Bounding H² instead of H: eight Pauli strings on two qubits

Each site has a spin ½ with Pauli matrices X, Y, Z, and a string is a product of these. Enclose the lowest eigenvalue E₀ of
  (a) H = −X₁ − Z₂ − X₁X₂ − Z₁X₂ + X₁Z₂ + X₁Y₂ − Z₁Y₂ − Y₁Y₂
  (b) H = X₁ + 2Z₂ − 2X₁X₂ − 2Z₁X₂ − X₁Z₂ − X₁Y₂ + 2Z₁Y₂ − Y₁Y₂
  (c) H = 2X₁ + 2Z₂ + 2X₁X₂ + 3Z₁X₂ + X₁Z₂ − 3X₁Y₂ + 3Z₁Y₂ − 3Y₁Y₂

Bounds are rounded outwards (lower ones down, upper ones up). Percentages come from the rounded numbers as printed.

(a) A sum Σ aP of mutually anticommuting strings squares to Σ a², so it is at least −√(Σ a²). Splitting the terms into such groups,
  −X₁ − Z₁X₂ ≥ −√(1 + 1) = −√2
  −X₁X₂ + X₁Z₂ ≥ −√(1 + 1) = −√2
  −Z₂ + X₁Y₂ − Z₁Y₂ − Y₁Y₂ ≥ −√(1 + 1 + 1 + 1) = −2
and E₀ ≥ −2 − 2√2 ≥ −4.8285.

In H², only commuting pairs leave cross terms:
  2(−X₁)(−Z₂) = 2X₁Z₂
  2(−X₁)(−X₁X₂) = 2X₂
  2(−X₁)(X₁Z₂) = −2Z₂
  2(−X₁)(X₁Y₂) = −2Y₂
  2(−Z₂)(X₁Z₂) = −2X₁
  2(−X₁X₂)(−Z₁Y₂) = 2Y₁Z₂
  2(−X₁X₂)(−Y₁Y₂) = −2Z₁Z₂
  2(−Z₁X₂)(X₁Z₂) = −2Y₁Y₂
  2(−Z₁X₂)(X₁Y₂) = 2Y₁Z₂
  2(−Z₁X₂)(−Y₁Y₂) = 2X₁Z₂
  2(X₁Z₂)(−Z₁Y₂) = 2Y₁X₂
  2(X₁Z₂)(−Y₁Y₂) = −2Z₁X₂
So H² = 8 + 4X₁Z₂ + 2X₂ + 2Y₁X₂ − 2Z₂ − 2Y₂ − 2Y₁Y₂ − 2X₁ − 2Z₁X₂ + 4Y₁Z₂ − 2Z₁Z₂. Shifting H cancels X₁Z₂: (H − 2)² = 12 + 2X₂ + 2Y₁X₂ + 2Z₂ − 2Y₂ + 2Y₁Y₂ + 4Z₁Y₂ + 2X₁ − 4X₁Y₂ + 4X₁X₂ + 2Z₁X₂ + 4Y₁Z₂ − 2Z₁Z₂.

Grouping again,
  2X₁ − 2Z₁Z₂ + 4Y₁Z₂ ≤ √(4 + 4 + 16) = 2√6
  2X₂ + 2Z₂ − 4X₁Y₂ + 4Z₁Y₂ + 2Y₁Y₂ ≤ √(4 + 4 + 16 + 16 + 4) = 2√11
  4X₁X₂ + 2Z₁X₂ + 2Y₁X₂ − 2Y₂ ≤ √(16 + 4 + 4 + 4) = 2√7
Thus (H − 2)² ≤ 12 + 2√6 + 2√7 + 2√11 and E₀ ≥ −3.3688.

For an upper bound, take the state (unnormalized, with Z = 1 on ↑):
  (2 − 3i)|↑↑⟩ + (4 − 3i)|↑↓⟩ + 6|↓↑⟩ − 3i|↓↓⟩ on sites 1 and 2, with ⟨X₁⟩ = 42/83, ⟨Z₂⟩ = 15/83, ⟨X₁X₂⟩ = 66/83, ⟨X₁Y₂⟩ = −48/83, ⟨X₁Z₂⟩ = 6/83, ⟨Y₁Y₂⟩ = 30/83, ⟨Z₁X₂⟩ = 34/83, ⟨Z₁Y₂⟩ = 48/83
This gives ⟨H⟩ = −42/83 − 15/83 − 66/83 − 34/83 + 6/83 − 48/83 − 48/83 − 30/83 = −277/83 ≤ −3.3373.

Hence −3.3688 ≤ E₀ ≤ −3.3373, a gap of 0.94% of the trial energy's depth below the spectrum's mean (at 0). Numerically (uncertified) E₀ ≈ −3.3503, so the lower bound has 59% of the slack.

(b) Grouping the terms,
  X₁ + 2Z₁Y₂ − Y₁Y₂ ≥ −√(1 + 4 + 1) = −√6
  −2X₁X₂ − 2Z₁X₂ + 2Z₂ ≥ −√(4 + 4 + 4) = −2√3
  −X₁Z₂ − X₁Y₂ ≥ −√(1 + 1) = −√2
and E₀ ≥ −√2 − 2√3 − √6 ≥ −7.3279.

The cross terms are
  2(X₁)(2Z₂) = 4X₁Z₂
  2(X₁)(−2X₁X₂) = −4X₂
  2(X₁)(−X₁Z₂) = −2Z₂
  2(X₁)(−X₁Y₂) = −2Y₂
  2(2Z₂)(−X₁Z₂) = −4X₁
  2(−2X₁X₂)(2Z₁Y₂) = −8Y₁Z₂
  2(−2X₁X₂)(−Y₁Y₂) = −4Z₁Z₂
  2(−2Z₁X₂)(−X₁Z₂) = 4Y₁Y₂
  2(−2Z₁X₂)(−X₁Y₂) = −4Y₁Z₂
  2(−2Z₁X₂)(−Y₁Y₂) = 4X₁Z₂
  2(−X₁Z₂)(2Z₁Y₂) = 4Y₁X₂
  2(−X₁Z₂)(−Y₁Y₂) = 2Z₁X₂
So H² = 20 + 8X₁Z₂ − 4X₂ + 4Y₁X₂ − 2Z₂ − 2Y₂ + 4Y₁Y₂ − 4X₁ + 2Z₁X₂ − 12Y₁Z₂ − 4Z₁Z₂.

Grouping again,
  −4X₁ + 4Y₁X₂ + 4Y₁Y₂ ≤ √(16 + 16 + 16) = 4√3
  −4X₂ + 8X₁Z₂ − 4Z₁Z₂ − 12Y₁Z₂ − 2Y₂ ≤ √(16 + 64 + 16 + 144 + 4) = 2√61
  2Z₁X₂ − 2Z₂ ≤ √(4 + 4) = 2√2
Thus H² ≤ 20 + 2√2 + 4√3 + 2√61 and E₀ ≥ −6.7363.

For an upper bound, take the state:
  (1 + 2i)|↑↑⟩ + 5|↑↓⟩ + 3|↓↑⟩ + (−4 + 2i)|↓↓⟩ on sites 1 and 2, with ⟨X₁⟩ = −34/59, ⟨Z₂⟩ = −31/59, ⟨X₁X₂⟩ = ⟨Y₁Y₂⟩ = 30/59, ⟨X₁Y₂⟩ = 20/59, ⟨X₁Z₂⟩ = 46/59, ⟨Z₁X₂⟩ = 34/59, ⟨Z₁Y₂⟩ = −32/59
This gives ⟨H⟩ = −34/59 + 2·(−31/59) − 2·(30/59) − 2·(34/59) − 46/59 − 20/59 + 2·(−32/59) − 30/59 = −384/59 ≤ −6.5084.

Hence −6.7363 ≤ E₀ ≤ −6.5084, a gap of 3.5% of the trial energy's depth below the spectrum's mean (at 0). Numerically E₀ ≈ −6.5235, so the lower bound has 93% of the slack.

(c) Grouping the terms,
  2X₁ + 3Z₁X₂ ≥ −√(4 + 9) = −√13
  2X₁X₂ + X₁Z₂ ≥ −√(4 + 1) = −√5
  2Z₂ − 3X₁Y₂ + 3Z₁Y₂ − 3Y₁Y₂ ≥ −√(4 + 9 + 9 + 9) = −√31
and E₀ ≥ −√5 − √13 − √31 ≥ −11.4094.

The cross terms are
  2(2X₁)(2Z₂) = 8X₁Z₂
  2(2X₁)(2X₁X₂) = 8X₂
  2(2X₁)(X₁Z₂) = 4Z₂
  2(2X₁)(−3X₁Y₂) = −12Y₂
  2(2Z₂)(X₁Z₂) = 4X₁
  2(2X₁X₂)(3Z₁Y₂) = 12Y₁Z₂
  2(2X₁X₂)(−3Y₁Y₂) = 12Z₁Z₂
  2(3Z₁X₂)(X₁Z₂) = 6Y₁Y₂
  2(3Z₁X₂)(−3X₁Y₂) = 18Y₁Z₂
  2(3Z₁X₂)(−3Y₁Y₂) = −18X₁Z₂
  2(X₁Z₂)(3Z₁Y₂) = −6Y₁X₂
  2(X₁Z₂)(−3Y₁Y₂) = −6Z₁X₂
So H² = 49 − 10X₁Z₂ + 8X₂ − 6Y₁X₂ + 4Z₂ − 12Y₂ + 6Y₁Y₂ + 4X₁ − 6Z₁X₂ + 30Y₁Z₂ + 12Z₁Z₂. Shifting H cancels Z₂ and X₁: (H − 1)² = 50 − 12X₁Z₂ + 8X₂ − 6Y₁X₂ − 12Y₂ + 12Y₁Y₂ − 6Z₁Y₂ + 6X₁Y₂ − 4X₁X₂ − 12Z₁X₂ + 30Y₁Z₂ + 12Z₁Z₂.

Grouping again,
  8X₂ − 12X₁Z₂ + 12Z₁Z₂ + 30Y₁Z₂ − 12Y₂ ≤ √(64 + 144 + 144 + 900 + 144) = 2√349
  −4X₁X₂ − 12Z₁X₂ − 6Y₁X₂ ≤ √(16 + 144 + 36) = 14
  6X₁Y₂ − 6Z₁Y₂ + 12Y₁Y₂ ≤ √(36 + 36 + 144) = 6√6
Thus (H − 1)² ≤ 64 + 6√6 + 2√349 and E₀ ≥ −9.7732.

For an upper bound, take the state:
  (5 + 2i)|↑↑⟩ + (−1 − 4i)|↑↓⟩ + (−4 + i)|↓↑⟩ − 6|↓↓⟩ on sites 1 and 2, with ⟨X₁⟩ = −8/33, ⟨Z₂⟩ = −7/99, ⟨X₁X₂⟩ = −20/33, ⟨X₁Y₂⟩ = 58/99, ⟨X₁Z₂⟩ = ⟨Z₁Y₂⟩ = −16/33, ⟨Y₁Y₂⟩ = 20/33, ⟨Z₁X₂⟩ = −74/99
This gives ⟨H⟩ = 2·(−8/33) + 2·(−7/99) + 2·(−20/33) + 3·(−74/99) − 16/33 − 3·(58/99) + 3·(−16/33) − 3·(20/33) = −950/99 ≤ −9.5959.

Hence −9.7732 ≤ E₀ ≤ −9.5959, a gap of 1.8% of the trial energy's depth below the spectrum's mean (at 0). Numerically E₀ ≈ −9.6082, so the lower bound has 93% of the slack.